A moment hierarchy for Fe₁₄Gd₁₂ as a disdyakis dodecahedron

Sites 1, 3, 5, 7, 9, 11, 13, 16, 19, 21, 23, 26 are Gd³⁺ (s = 7/2); sites 2, 4, 6, 8, 10, 12, 14, 15, 17, 18, 20, 22, 24, 25 are Fe³⁺ (s = 5/2). H = Σ J Sᵢ·Sⱼ over 72 bonds (model values, cm⁻¹):
J = 20 on 2–4, 2–8, 2–18, 4–6, 4–15, 4–17, 6–8, 6–14, 8–10, 8–12, 10–18, 10–22, 12–14, 12–22, 14–15, 14–25, 15–24, 17–18, 17–24, 18–20, 20–22, 20–24, 22–25, 24–25
J = 1 on 1–4, 1–8, 3–4, 3–18, 4–5, 4–16, 5–14, 7–8, 7–14, 8–9, 8–11, 9–18, 11–22, 13–14, 13–22, 14–26, 16–24, 18–19, 18–21, 19–24, 21–22, 22–23, 23–24, 24–26
J = −1 on the path 9–10–…–13, 1–2, 1–6, 2–3, 2–9, 3–17, 5–6, 5–15, 6–7, 7–12, 10–21, 13–25, 15–16, 15–26, 16–17, 17–19, 19–20, 20–21, 20–23, 23–25, 25–26
It has 5.4×10²¹ states and 48 site symmetries. Enclose its ground-state energy E₀.

Bounds are rounded outwards (lower ones down, upper ones up). Gaps and percentages come from the printed bounds.

Luttinger–Tisza. As a matrix, J + diag(μ) ⪰ 0 for μ = 3 on {1,3,5,7,9,11,13,16,19,21,23,26}, 64 on {2,6,10,12,15,17,20,25} and 85.4 on {4,8,14,18,22,24}. Then H + ½Σ μSᵢ² is a sum of squares, and E₀ ≥ −½Σ μ s(s+1) = −½(12×3×15.75 + 8×64×8.75 + 6×85.4×8.75) ≥ −4765.3. With s² instead, unentangled states have ⟨H⟩ ≥ −3421.8.

Or split H into solvable pieces and their symmetry images, and add up the minima. S(A) sums the spins on the sites A:
  S₄·S(1,2,6,15,16,17) ≥ −(5/2)×(17 + 1) = −45 [12 images]
  18 S₄·S(2,6,15,17) ≥ −18×(5/2)×(10 + 1) = −495 [6 images]
  −S₁·S₂ ≥ −(7/2)×(5/2) = −8.75 [24 images]
Pairs in several pieces get their full J: 18 + 2×1 = 20 on 2–4 (and pairs equivalent by symmetry). So E₀ ≥ −12×45 − 6×495 − 24×8.75 = −3720. Luttinger–Tisza's optimum would make 18 S₄·S(2,6,15,17) ≈ −630, below its minimum.

Matrix-product states of spin 47 keeping 10, 30, 100 and 300 multiplets (77 s) certify E₀ ≤ −3610.2, −3626.5, −3630.5 and −3630.8. From below, minimize ⟨H⟩ over moments that obey ⟨O†O⟩ ≥ 0 for O in a growing span of operators, and two commutator conditions that any ground state meets. Quadratics are Sᵢ·Sⱼ, Sᵢ×Sⱼ and the symmetric traceless tensors SᵢᵃSⱼᵇ (also with i = j). Gaps are relative to the best trial energy, −3630.8:
  the identity and the 26 spins, which is Luttinger–Tisza with the best μ (17 moments, <0.1 s): E₀ ≥ −4763.5, gap 31%
  + quadratics on the 72 bonds (262 moments, 0.3 s): E₀ ≥ −3652.5, gap 0.60%
  + quadratics on 216 pairs within distance 2 (1159 moments, 4 s): E₀ ≥ −3634.7, gap 0.11%
  + quadratics on all 325 pairs (1333 moments, 11 s): E₀ ≥ −3633.3, gap 0.069%
  + ⟨[H, Sᵢ·Sⱼ×Sₖ]⟩ = 0 (1333 moments, 11 s): E₀ ≥ −3633.2, gap 0.066%
  + ⟨[O†, [H, O]]⟩ ≥ 0 (1333 moments, 28 s): E₀ ≥ −3632.9, gap 0.058%
So −139.73 ≤ E₀/26 ≤ −139.64. Entanglement gains at least −3421.8 + 3630.8 = 209 cm⁻¹, and the enclosure's width, 2.1, is 1.0% of that.

The quadratics gain 1130.2 in reaching −3633.3. That bound falls to −3713.8 (7% of the gain lost) without Sᵢ·Sⱼ, falls to −4392.8 (67% of the gain lost) without Sᵢ×Sⱼ and barely changes without the tensors.

Uncertified mean ⟨Sᵢ·Sⱼ⟩ in the last relaxation (trial state in brackets), for 210 of the 325 pairs:
  distance 1: 8.34 (8.34) on 24 pairs like 1–2, −8.26 (−8.27) on 24 pairs like 1–4, −6.74 (−6.73) on 24 pairs like 2–4
  distance 2: 12.25 (12.25) on 24 pairs like 1–3, 8.32 (8.33) on 48 pairs like 1–10, 12.25 (12.25) on 12 pairs like 1–11, −8.16 (−8.18) on 24 pairs like 1–14
  distance 3: 12.24 (12.25) on 24 pairs like 1–13
  distance 4: 12.24 (12.24) on 6 pairs like 1–23
The pieces' gap of 2.5% arises as the trial state's unrounded correlations give S₄·S(1,2,6,15,16,17) ≈ −43.5 against −45, 18 S₄·S(2,6,15,17) ≈ −485 against −495 and −S₁·S₂ ≈ −8.34 against −8.75.

With ⟨H⟩ at most the trial energy, quadratics and commutators certify that in any ground state ⟨Sᵢ·Sⱼ⟩, averaged over the 24 pairs like 1–2, is in [8.27, 8.37], out of [−11.25, 8.75]. Likewise 2232.9 ≤ S(S+1) ≤ 2258.5, so the total spin is 47. As no loop is frustrated, Lieb–Mattis agrees.